A strict-correlation bound on the ground state of three electrons hopping on 5 sites of a square lattice

A finite lattice model has three spin-polarized electrons, at most one per site. The sites are A (0,0), B (1,0), C (0,1), D (1,1), E (0,2):

  A B
  C D
  E

The Coulomb pair energy 60/r is rounded to w = 60, 42, 30, 27 at squared distances r² = 1, 2, 4, 5. With n_i counting the particles on site i, the Hamiltonian is Ĥ = T + W, where W is the total repulsion and T hops with amplitude −t = −20 along the bonds AB, AC, BD, CD, CE. E₀ is its lowest eigenvalue.

Bounds are rounded outwards (lower ones down, upper ones up). Gaps come from the printed numbers.

The pair energies are
   B  C  D  E
A 60 60 42 30
B    42 60 27
C       60 60
D          42

Upper bounds. Without hopping, the best configuration (list of occupied sites) is ADE, with repulsion 42 + 30 + 42 = 114, so E₀ ≤ 114. A trial vector from diagonalizing 10 states gives E₀ ≤ 75.85, with ⟨n⟩ = A 0.85, B 0.37, C 0.18, D 0.71, E 0.88 (rounding makes them total 2.99). Gaps are relative to the 38.15 that hopping gains.

Lower bounds. For any potential u, Ĥ = (T + Σ u_i n_i) + (W − Σ u_i n_i). The first part describes free fermions, and is at least the sum of its lowest filled levels, which are rounded down here. The second is classical, and is at least its minimum over the 10 configurations.
1. Take u = 0. The filled levels sum to −42.72 − 13.25 + 0.00 = −55.97. The classical minimum is 114, at ADE. So E₀ ≥ 58.03 (gap 47%).
2. Take the mean field of the trial occupations, Σ_{j≠i} w_ij ⟨n_j⟩, rounded and shifted: u = (13, 49, 86, 30, 0). The filled levels sum to −9.50 + 0.55 + 23.19 = 14.24. The classical minimum is 129 − 135 = −6, at BCE. So E₀ ≥ 8.24 (gap 177%).
3. Maximize over u, which is Kohn–Sham theory with the strictly correlated functional, and round: u = (33, 36, 45, 33, 0). The filled levels sum to −12.95 + 3.41 + 33.00 = 23.46. The classical minimum is 162 − 114 = 48, at ABC (tied with ABE, ADE, BCD and BCE). So E₀ ≥ 71.46 (gap 12%).

Before u is rounded, mixtures of the free ground states and of the classical minima share one density, A 0.77, B 0.33, C 0.23, D 0.77, E 0.90 (uncertified). The determinant of the filled levels is itself a trial state, with energy at most 77.4. The gap of 4.39 has two sources: the trial vector lies 1.18 above step 3's sum of levels and 3.21 above its classical minimum. Eight of the vector's likeliest configurations are
configuration | repulsion W | Σu | W − Σu above its minimum | probability
ADE | 42 + 30 + 42 = 114 | 66 | 0 | 0.509
ABE | 60 + 30 + 27 = 117 | 69 | 0 | 0.219
BDE | 60 + 27 + 42 = 129 | 69 | 12 | 0.088
ACD | 60 + 42 + 60 = 162 | 111 | 3 | 0.058
ABC | 60 + 60 + 42 = 162 | 114 | 0 | 0.033
CDE | 60 + 60 + 42 = 162 | 78 | 36 | 0.033
ACE | 60 + 30 + 60 = 150 | 78 | 24 | 0.030
BCD | 42 + 60 + 60 = 162 | 114 | 0 | 0.020

Changing the hopping, with u optimized anew and each gap relative to that hopping's gain:
t | E₀ ≥, with u = 0 | E₀ ≥, best u | E₀ ≤ | gap
1 | 111.2 | 113.371 | 113.570 | 46%
3 | 105.6 | 110.22 | 111.22 | 36%
10 | 86.0 | 95.40 | 98.55 | 20%
20 | 58.0 | 71.46 | 75.85 | 12%
30 | 30.0 | 46.01 | 50.71 | 7.4%
100 | −165.8 | −144.59 | −139.94 | 1.8%